A sum of squares for a Heisenberg magnet on a graph of six sites and six bonds

Site i has spin sᵢ and spin vector Sᵢ (ħ = 1). Enclose the lowest eigenvalue E₀ of
  (a) H = 2S₁·S₂ + S₂·S₃ + S₃·S₄ + S₃·S₅ + S₃·S₆ + 2S₅·S₆, with all spins 1/2
  (b) H = S₁·S₂ + 3S₂·S₃ + S₃·S₄ + S₃·S₅ + S₃·S₆ + 3S₅·S₆, with all spins 1/2

Bounds are rounded outwards (lower ones down, upper ones up). Percentages come from the rounded numbers as printed.

(a) The aim is to write the energy as a constant plus squares A†A, whose means cannot be negative. Write [i j] for 4Sᵢ·Sⱼ. For spins ½, [i j]² = 3 − 2[i j] and [i j][j k] + [j k][i j] = 2[i k]. H is unchanged by the site permutation (5 6). Average the ground state over the group that this generates, and write ≃ between operators that then have equal means. Let K = 4H ≃ 2[1 2] + [2 3] + [3 4] + 2[3 5] + 2[5 6], and take
  A₁ = 3 + [3 5] + [3 6] + [5 6]
    A₁² = 18 + 6[3 5] + 6[3 6] + 6[5 6] ≃ 18 + 12[3 5] + 6[5 6]
  A₂ = 2[2 3] + 3[2 4]
    A₂² = 39 − 8[2 3] + 12[3 4] − 18[2 4]
  A₃ = 10 + 3[1 2] + 2[2 3] + [2 4]
    A₃² = 142 + 42[1 2] + 32[2 3] + 18[2 4] + 12[1 3] + 6[1 4] + 4[3 4]
  A₄ = 4[1 3] + 3[1 4]
    A₄² = 75 − 32[1 3] + 24[3 4] − 18[1 4]
Let W = 12A₁² + 3A₂² + 3A₃² + A₄², and compare it with the energy term by term:
operator | coefficient in W | in 72K
[1 2] | 3·42 = 126 | 144
[2 3] | 3·(−8) + 3·32 = 72 | 72
[3 4] | 3·12 + 3·4 + 24 = 72 | 72
[3 5] | 12·12 = 144 | 144
[5 6] | 12·6 = 72 | 144
[2 4] | 3·(−18) + 3·18 = 0 | 0
[1 3] | 3·12 − 32 = 4 | 0
[1 4] | 3·6 − 18 = 0 | 0
1 | 12·18 + 3·39 + 3·142 + 75 = 834 | 0
So 72K ≃ W − 834 + 18[1 2] + 72[5 6] − 4[1 3]. As ⟨W⟩ ≥ 0 and each bracket is −3 or 1, 4E₀ ≥ (−834 − 54 − 216 − 4)/72 = −277/18 ≥ −15.3889.

For an upper bound, take 4a − b, where a = (1,2)(3,4)(5,6), b = (1,4)(2,3)(5,6) are products of singlets (↑↓ − ↓↑)/√2. Between two of them, Sᵢ·Sⱼ is −3/4 or 3/4 times the overlap if their bonds link i to j in an odd or even number of steps, and otherwise 0. So
  ⟨a|H|a⟩ = (3/4)(−2 − 1 − 2) = −15/4
  ⟨a|b⟩ = −1/2, ⟨a|H|b⟩ = (−3/8)(−2 − 1 − 1 − 2) = 9/4
  ⟨b|H|b⟩ = (3/4)(−1 − 2) = −9/4
and ⟨H⟩ = [16·(−15/4) − 8·(9/4) − 9/4]/[16 − 8·(−1/2) + 1] = −107/28 ≤ −3.8214.

Hence −3.8473 ≤ E₀ ≤ −3.8214, a gap of 0.68% of the trial energy's depth below the spectrum's mean (at 0). Numerically (uncertified) E₀ ≈ −3.8229, so the lower bound has 94% of the slack.

(b) Average as before. Let K = 4H ≃ [1 2] + 3[2 3] + [3 4] + 2[3 5] + 3[5 6], and take
  A₁ = 3 + [3 5] + [3 6] + [5 6]
    A₁² = 18 + 6[3 5] + 6[3 6] + 6[5 6] ≃ 18 + 12[3 5] + 6[5 6]
  A₂ = 7 + [1 2] + 2[2 3]
    A₂² = 64 + 12[1 2] + 20[2 3] + 4[1 3]
  A₃ = 11 + 3[2 3] + 2[3 4]
    A₃² = 160 + 48[2 3] + 36[3 4] + 12[2 4]
Let W = 6A₁² + 3A₂² + A₃²:
operator | in W | in 36K
[1 2] | 3·12 = 36 | 36
[2 3] | 3·20 + 48 = 108 | 108
[3 4] | 36 | 36
[3 5] | 6·12 = 72 | 72
[5 6] | 6·6 = 36 | 108
[1 3] | 3·4 = 12 | 0
[2 4] | 12 | 0
1 | 6·18 + 3·64 + 160 = 460 | 0
So 36K ≃ W − 460 + 72[5 6] − 12[1 3] − 12[2 4]. Thus 4E₀ ≥ (−460 − 216 − 12 − 12)/36 = −175/9 ≥ −19.4445.

For an upper bound, take −a + 2b, where a = (1,2)(3,4)(5,6), b = (1,4)(2,3)(5,6). So
  ⟨a|H|a⟩ = (3/4)(−1 − 1 − 3) = −15/4
  ⟨a|b⟩ = −1/2, ⟨a|H|b⟩ = (−3/8)(−1 − 3 − 1 − 3) = 3
  ⟨b|H|b⟩ = (3/4)(−3 − 3) = −9/2
and ⟨H⟩ = [−15/4 − 4·3 + 4·(−9/2)]/[1 − 4·(−1/2) + 4] = −135/28 ≤ −4.8214.

Hence −4.8612 ≤ E₀ ≤ −4.8214, a gap of 0.83% of the trial energy's depth below the spectrum's mean (at 0). Numerically E₀ ≈ −4.8229, so the lower bound has 96% of the slack.